Bosons at fillings 2/3, 1 and 4 of the lowest Landau level, with V₀ = 1, V₂ = 0.1, V₄ = 0.5 and V₆ = 0.5

Spinless bosons on the infinite plane are confined to the lowest Landau level, with ν particles per flux quantum. A pair with relative angular momentum m costs Vₘ, with V₀ = 1, V₂ = 0.1, V₄ = 0.5 and V₆ = 0.5, and all others zero. We bound e, the least energy per particle, in this projected model.

Bounds are rounded outwards: lower ones down, and upper ones (the trial states' energies) up. Gaps and percentages come from the printed numbers.

The guiding centres Rⱼ have a structure factor s = ⟨|Σⱼ exp(ik·Rⱼ)|²⟩/N ≥ 0, averaged over angles and without the mean density's peak. Write x = k² and [f] = ∫s f exp(−x/2) dx. A particle has on average aₘ = 2ν − 2(−1)ᵐ + [Lₘ] ≥ 0 partners of relative angular momentum m, with Laguerre's Lₘ(x). The statistics make aₘ = 0 for odd m. With U = L₀ + 0.1L₂ + 0.5L₄ + 0.5L₆ = 21/10 − (26/5)x + (53/10)x² − 2x³ + (1/3)x⁴ − (1/40)x⁵ + (1/1440)x⁶, e = ½ΣVₘaₘ = 2.1ν − 2.1 + [U]/2. Since s ≥ 0, any W ≤ U has [W] ≤ [U]. A certificate is a W whose moment the constraints bound from below. Interval arithmetic proves each inequality for all x > 0.

ν = 2/3.
W = 0.658L₀ − 0.187L₁ − 0.048L₃ + 0.477L₄ − 0.008L₅ + 0.496L₆ = 1.388 − 4.513x + 10.078x²/2 − 11.7x³/6 + 7.877x⁴/24 − 2.968x⁵/120 + 0.496x⁶/720 ≤ U

x | 0.5 | 1 | 2 | 3.6 | 6.8 | 10 | 14.7
U | 0.595 | 0.509 | 1.478 | 1.138 | 0.835 | 7.878 | 130
W | 0.167 | 0.268 | 1.422 | 1.138 | 0.818 | 7.797 | 129

So [W] = 3.748 − 2.776ν + 0.658a₀ + 0.477a₄ + 0.496a₆, and e ≥ −0.7 + 1423/1500 = 373/1500.

ν = 1.
W = −0.34L₁ − 0.01L₃ + 0.5L₄ + 0.01L₅ + 0.5L₆ = 0.66 − 4.68x + 10.57x²/2 − 12.09x³/6 + 8.05x⁴/24 − 3.01x⁵/120 + 0.5x⁶/720 ≤ U

x | 0.5 | 1 | 2 | 4 | 6.5 | 10 | 14
U | 0.595 | 0.509 | 1.478 | 0.678 | 0.297 | 7.878 | 68.68
W | −0.590 | −0.439 | 0.928 | 0.566 | 0.236 | 7.638 | 65.63

So [W] = 2.68 − 1.32ν + 0.5a₄ + 0.5a₆, and e ≥ 0.68.

ν = 4.
W = 0.3L₁ − 0.3L₃ − 0.3L₅ + 0.2L₆ = −0.1 + 0.9x − 0.9x²/2 − 0.7x³/6 + 1.5x⁴/24 − 0.9x⁵/120 + 0.2x⁶/720 ≤ U

x | 0.5 | 1 | 2 | 4 | 6.2 | 10 | 13.4
U | 0.595 | 0.509 | 1.478 | 0.678 | −0.108 | 7.878 | 38.52
W | 0.227 | 0.289 | −0.256 | −1.709 | −0.203 | 0.011 | 33.41

So [W] = 1 + 0.2ν + 0.2a₆, and e ≥ 6.3 + 0.9 = 7.2.

From above, a condensate with one vortex in each cell of area 2π has e = νΣU(G²) exp(−G²/2), over all reciprocal vectors. The triangular lattice's first shells, of six each, have G² = 4π/√3 times 1, 3 and 4, where U = 1.864, 8301 and 92100. The table sums all shells, unrounded. Laughlin's 1/p state has aₘ = 0 for m < p, so its energy is at most the largest that the constraints then allow.

State | ν = 2/3 | ν = 1 | ν = 4
triangular vortex lattice | 2.41 | 3.61 | 14.44
square vortex lattice | 1.90 | 2.84 | 11.35
domains of Laughlin's 1/2 and a vortex lattice | 2.06 (lattice at ν = 3/4) | 3.27 (lattice at ν = 5/4) | –

Optimized lower bounds follow, first from the pair constraints up to a given m, and last with one group of them left out.

Constraints | ν = 2/3 | ν = 1 | ν = 4 | Time
m ≤ 6 | 0.25 | 0.72 | 7.43 | 0.03 s
m ≤ 7 | 0.25 | 0.72 | 7.43 | 0.03 s
m ≤ 11 | 0.40 | 1.21 | 8.70 | 0.06 s
m ≤ 15 | 0.47 | 1.27 | 8.78 | 0.1 s
m ≤ 19 | 0.47 | 1.29 | 8.86 | 0.1 s
m ≤ 19 without the statistics' zeros | 0 | 0 | 5.73 | –
m ≤ 19 without aₘ ≥ 0 | 0.001 | 0.84 | 8.40 | –

With gaps relative to the best trial energy:
At ν = 2/3, 0.47 ≤ e ≤ 1.90 (75%).
At ν = 1, 1.29 ≤ e ≤ 2.84 (55%).
At ν = 4, 8.86 ≤ e ≤ 11.35 (22%).

The first amplitudes at the relaxations' optima are uncertified, and 0 means under 0.0005.

m | 0 | 2 | 4 | 6
ν = 2/3: aₘ with pair constraints | 0.46 | 4.94 | 0 | 0
in the best trial state | 1.57 | 3.77 | 1.50 | 2.16
ν = 1: aₘ with pair constraints | 1.07 | 6.75 | 1.68 | 0
in the best trial state | 2.36 | 5.65 | 2.26 | 3.24
ν = 4: aₘ with pair constraints | 8.02 | 22.16 | 15.00 | 0
in the best trial state | 9.44 | 22.61 | 9.02 | 12.97